Ground-state bootstrap of a circuit of five Josephson junctions on four islands

Superconducting islands 1, 2, 3 and 4 and the ground, 0, are joined by the junctions 1–3, 1–4 (area 0.5), 2–0 (area 0.75), 2–3 and 2–4 (area 0.5). A junction of the default area, 1, has capacitance C and Josephson energy 0.5, in units of e²/2C. A further capacitance C joins 1–0. H = 4nᵀc⁻¹n + V, where c is the capacitance matrix in units of C, nⱼ = −i ∂/∂φⱼ counts Cooper pairs, with no cut-off, and
  V = −0.375 cos φ₂ − 0.25 cos(φ₁ − φ₄) − 0.5 cos(φ₁ − φ₃) − 0.25 cos(φ₂ − φ₄) − 0.5 cos(φ₂ − φ₃).
Bound the ground energy E₀ on both sides.

Bounds, including derived ones, are rounded outwards (lower ones down, upper ones up). Gaps and growth factors come from the printed numbers.

Here c = [2.5, 0, −1, −0.5; 0, 2.25, −1, −0.5; −1, −1, 2, 0; −0.5, −0.5, 0, 1], so the charging energy is (96n₁² + 96n₁n₂ + 144n₁n₃ + 144n₁n₄ + 112n₂² + 160n₂n₃ + 160n₂n₄ + 142n₃² + 152n₃n₄ + 208n₄²)/33. The ground state is invariant under (φ₁, φ₂, φ₃, φ₄) → (−φ₁, −φ₂, −φ₃, −φ₄). For an angle θ, write i[H, θ] = 2κm with [θ, m] = i, and V′ = i[m, V]. The stationarity of m sin tθ is the recursion 2κt⟨m cos tθ m⟩ = ⟨V′ sin tθ⟩ − ½κt³⟨cos tθ⟩. For instance, at t = 1:
  θ = φ₁ − φ₄: κ = 160/33, m = 0.15n₁ − 0.2n₂ − 0.025n₃ − 0.85n₄, V′ = −0.075 sin φ₂ + 0.25 sin(φ₁ − φ₄) + 0.0875 sin(φ₁ − φ₃) + 0.1625 sin(φ₂ − φ₄) − 0.0875 sin(φ₂ − φ₃)
    ⟨m cos θ m⟩ = (660 − 12800⟨cos(φ₁ − φ₄)⟩ + 429⟨cos(φ₁ − φ₂)⟩ + 231⟨cos(φ₃ − φ₄)⟩ + 198⟨cos(φ₁ + φ₂ − φ₄)⟩ − 198⟨cos(φ₁ − φ₂ − φ₄)⟩ − 660⟨cos(2φ₁ − 2φ₄)⟩ − 231⟨cos(2φ₁ − φ₃ − φ₄)⟩ − 429⟨cos(φ₁ + φ₂ − 2φ₄)⟩ + 231⟨cos(φ₁ + φ₂ − φ₃ − φ₄)⟩ − 231⟨cos(φ₁ − φ₂ + φ₃ − φ₄)⟩)/51200
  θ = φ₁ − φ₃: κ = 94/33, m = (12n₁ − 16n₂ − 35n₃ − 2n₄)/47, V′ = (−12 sin φ₂ + 7 sin(φ₁ − φ₄) + 47 sin(φ₁ − φ₃) − 7 sin(φ₂ − φ₄) + 19 sin(φ₂ − φ₃))/94
    ⟨m cos θ m⟩ = (1551 − 8836⟨cos(φ₁ − φ₃)⟩ + 627⟨cos(φ₁ − φ₂)⟩ + 231⟨cos(φ₃ − φ₄)⟩ + 396⟨cos(φ₁ + φ₂ − φ₃)⟩ − 396⟨cos(φ₁ − φ₂ − φ₃)⟩ − 231⟨cos(2φ₁ − φ₃ − φ₄)⟩ − 1551⟨cos(2φ₁ − 2φ₃)⟩ + 231⟨cos(φ₁ + φ₂ − φ₃ − φ₄)⟩ − 627⟨cos(φ₁ + φ₂ − 2φ₃)⟩ − 231⟨cos(φ₁ − φ₂ − φ₃ + φ₄)⟩)/35344

For a real periodic F, H is the local energy ε = (H exp F)/exp F plus a positive form in the operators ∂ⱼ − ∂ⱼF. Take
  F = 0.1 cos φ₂ + 0.05 cos(φ₁ − φ₄) + 0.16 cos(φ₁ − φ₃) + 0.05 cos(φ₂ − φ₄) + 0.16 cos(φ₂ − φ₃)
  ∂₁F = −0.05 sin(φ₁ − φ₄) − 0.16 sin(φ₁ − φ₃)
  ∂₂F = −0.1 sin φ₂ − 0.05 sin(φ₂ − φ₄) − 0.16 sin(φ₂ − φ₃)
  ∂₃F = 0.16 sin(φ₁ − φ₃) + 0.16 sin(φ₂ − φ₃)
  ∂₄F = 0.05 sin(φ₁ − φ₄) + 0.05 sin(φ₂ − φ₄)
  ε = (−16832 − 5875 cos φ₂ − 2560 cos φ₃ − 800 cos φ₄ − 1250 cos(φ₁ − φ₄) − 7300 cos(φ₁ − φ₃) − 6164 cos(φ₁ − φ₂) + 2800 cos 2φ₂ − 1250 cos(φ₂ − φ₄) − 7300 cos(φ₂ − φ₃) − 2240 cos(φ₃ − φ₄) − 800 cos(φ₁ + φ₂ − φ₄) − 2560 cos(φ₁ + φ₂ − φ₃) + 800 cos(φ₁ − φ₂ − φ₄) + 2560 cos(φ₁ − φ₂ − φ₃) + 800 cos(2φ₂ − φ₄) + 2560 cos(2φ₂ − φ₃) + 1000 cos(2φ₁ − 2φ₄) + 1120 cos(2φ₁ − φ₃ − φ₄) + 6016 cos(2φ₁ − 2φ₃) + 1300 cos(φ₁ + φ₂ − 2φ₄) − 2240 cos(φ₁ + φ₂ − φ₃ − φ₄) + 4864 cos(φ₁ + φ₂ − 2φ₃) + 1120 cos(φ₁ − φ₂ + φ₃ − φ₄) + 1120 cos(φ₁ − φ₂ − φ₃ + φ₄) + 1000 cos(2φ₂ − 2φ₄) + 1120 cos(2φ₂ − φ₃ − φ₄) + 6016 cos(2φ₂ − 2φ₃))/165000
A sum of squares proves ε ≥ −0.3, so E₀ ≥ −0.3.

At level L, an operator O combines products of up to L of V's exponentials, and of up to L − 1 with one nⱼ. Every state has ⟨O†O⟩ ≥ 0, and the ground state is stationary and has ⟨O†[H, O]⟩ ≥ 0 too. The least and greatest ⟨H⟩ that they allow bound E₀, by exactly checked semidefinite duals. The gap is from the lower bound to the best trial energy, relative to the energy gained from V, −E₀ ≈ 0.121.

L | operators | lower, from ⟨O†O⟩ alone | lower | upper | gap | seconds
1 | 15 | −0.254 | −0.147 | none | 0.21 | 0.2
2 | 99 | −0.12210 | −0.12134 | 5.026 | 0.0011 | 130

Trial states give E₀ ≤ −0.021 (a product state) and E₀ ≤ −0.12121 (all |nⱼ| ≤ 6). The bootstrap's upper bound can't pass about 1.7, the ground energy with n shifted by (0, 0.5, 0.5, 0.5), whose commutators are the same. With constraints left out at level 2:

restriction | lower | distance from the best trial energy grows by
⟨O†[H, O]⟩ ≥ 0 only at level 1, stationarity kept | −0.12198 | ×5.9
no new operator uses φ₁ − φ₄ | −0.12187 | ×5.1
no new operator uses φ₁ − φ₃ | −0.1246 | ×26

The constraints bound other means too. The last column is uncertified, and in the product state all these means are within 10⁻⁴ of zero.

mean of | certified at level 2, with ⟨H⟩ ≤ the trial energy | an optimum of ⟨O†O⟩ ≥ 0 at level 1
cos(φ₁ − φ₃) | [0.1718, 0.1759] | 0.31
cos(φ₁ − φ₄) | [0.05416, 0.05516] | 0.16

With a flux phase of π on junction 2–4 instead, level 2 and a trial state put E₀ in [−0.11990, −0.11981], higher by at least 0.00131.